A spin glass with unequal bonds on the triangular lattice, repeating every 20 sites

The infinite triangular lattice consists of the integer points (x, y), with metric R² = x² + xy + y². Spins σ = ±1 have H = −Σ J σσ′, with bonds on the pairs at R² = 1. The couplings have periods (5,0) and (0,4). Counting x from 0 along each row, the rows y = 0 to 3 of a cell are abcde, fghij, klmno, pqrst. Two letters name a bond, which may cross into the next cell. Unless listed, J = 1.

Sample 1: J = −1 on ab, cg, fj, hm, mq, mr, ot; J = −2 on in, pq; J = 2 on ae, aj, aq, dh, di, ej, fo, gk, nr, os; J = −3 on ch; J = 3 on cr, ds, ei, ko, ns, pt.
Sample 2: J = −1 on ap, bf, cd, ds, ej, ep, jo, kl, kt, mn, mq, nr, pq; J = −2 on dt, ij, pt; J = 2 on cr, dh, fo, gk, ko, ot, qr; J = −3 on ae, af, aj, bg, br, cs, lm, st; J = 3 on ab, bq, fg, hm, os, rs.
Sample 3: J = −1 on br, ch, ds, ei, fg, gl, hl, ij, in, jn, kl, kp, kt, mn, mr, pq, pt, qr; J = −2 on dt, fo, lm; J = 2 on aj, aq, bc, fk, hm, lq, nr; J = −3 on bg, mq, ns; J = 3 on bq, ej, ep, fj, gk, lp, os, st.
Sample 4: J = −1 on af, bf, bg, cg, cr, ei, gk, no, os, pq, pt; J = −2 on ej; J = 2 on ab, ae, br, ch, de, ep, fg, im, mn, ot; J = −3 on cs, ds; J = 3 on bq, cd, et, hi, jo, kp, kt, qr, rs.

Bound each sample's ground-state energy per cell, E₀, over all configurations of the infinite lattice.

Per cell, E = −S + 2W, where S is the sum of the strengths |J|, and W is that sum over the broken (positive) terms. A loop with a negative product of J is frustrated: it must break a bond. If such loops are weighted so that those through each term add to at most its strength, their total weight is at most W. Those tried here repeat no letter, and loops must close in the infinite lattice.

Sample 1 has S = 86. Its shortest candidates have 3 terms (abf, abq, afj, apq, bcg, cdh, fjo, him, hlm, ijn, imn, kot, lmq, lpq, mnr, ost), and the best weights give W ≥ 10. Breaking ab, ap, bc, cd, fj, hm, ij, lq, mn, ot in every cell would pay for these, but gives aepq no break. Allowing up to 4, 5 terms (40, 98 candidates) gives 25/2, 13.
The certificate puts weight 1 on afj, apq, abq, bcg, cdh, hlm, ijn, kot, lpq, mnr, chdsr, chids, einoj. So E₀ ≥ −86 + 2·13 = −60.
Setting σ = +1 only on a, n, o, q, r, s, t, and reversing all spins with each step of (5,0) or (0,4), breaks af, aq, cg, ch, hm, jn, jo, lq, mn, ot, so W = 13 and E₀ = −60. The shortest loops proved 77% of W.

Sample 2 has S = 98. Its shortest candidates have 3 terms (aej, aep, bcg, bcr, bqr, cdh, cds, crs, det, dst, fjo, gkl, hlm, ijn, imn, jno, klp, kot, lpq, mqr, nrs, ost), and the best weights give W ≥ 18. Breaking ap, bc, cd, cr, de, ds, ej, hl, in, jo, kl, lq, nr, ot, qr in every cell would pay for these, but gives aepq no break. Allowing up to 4 terms (54 candidates) gives 19.
The certificate puts weight 2 on bqr, crs; 1 on aej, aep, bcg, cdh, dst, det, fjo, gkl, hlm, ijn, kot, lpq, nrs, ost, aeij. So E₀ ≥ −98 + 2·19 = −60.
Setting σ = −1 only on a, b, j, l, n, o, q, s, and reversing all spins with each step of (5,0), breaks ae, bc, cd, dt, gl, hl, in, jo, lp, ot, qr, rs, so W = 19 and E₀ = −60. The shortest loops proved 95% of W.

Sample 3 has S = 92. Its shortest candidates have 3 terms (apq, bcg, bcr, cdh, cds, cgh, dei, det, ept, fgk, fjo, fko, ijn, jno, kot, kpt, lpq, mqr, nos, nrs), and the best weights give W ≥ 13. Breaking br, cd, cg, de, fg, ij, jo, ko, mr, no, pq, pt, rs in every cell would pay for these, but gives bfkg no break. Allowing up to 4, 5 terms (48, 104 candidates) gives 29/2, 15.
The certificate puts weight 1 on apq, bcg, fjo, mqr, nrs, nos, bfkg; 1/2 on bcr, cds, cdh, ept, fgk, ijn, crns, deji, deih, kost, abgkf, bqmnr, diept, epkot, fgkto, fjnso. So E₀ ≥ −92 + 2·15 = −62.
Setting σ = +1 only on g, h, i, k, m, o, s, t breaks br, cg, cs, dh, di, et, fk, jn, jo, kt, no, pq, qr, rs, so W = 15 and E₀ = −62. The shortest loops proved 87% of W.

Sample 4 has S = 93. Its shortest candidates have 3 terms (aej, afj, apq, bcr, cgh, dei, dst, ept, fgk, gkl, jno, kpt, lpq, ost), and the best weights give W ≥ 9. Breaking aj, bc, cg, di, gk, jn, pq, pt, st in every cell would pay for these, but gives deih no break. Allowing up to 4 terms (46 candidates) gives 10.
The certificate puts weight 1 on afj, bcr, cgh, dst, dei, fgk, kpt, lpq, ijon, jnso. So E₀ ≥ −93 + 2·10 = −73.
Setting σ = −1 only on a, b, j, o, t, and reversing all spins with each step of (5,0) or (0,4), breaks aj, bc, cg, ei, gk, ij, jn, pq, pt, st, so W = 10 and E₀ = −73. The shortest loops proved 90% of W.

All this took 0.4 s, with the cell's loops already listed.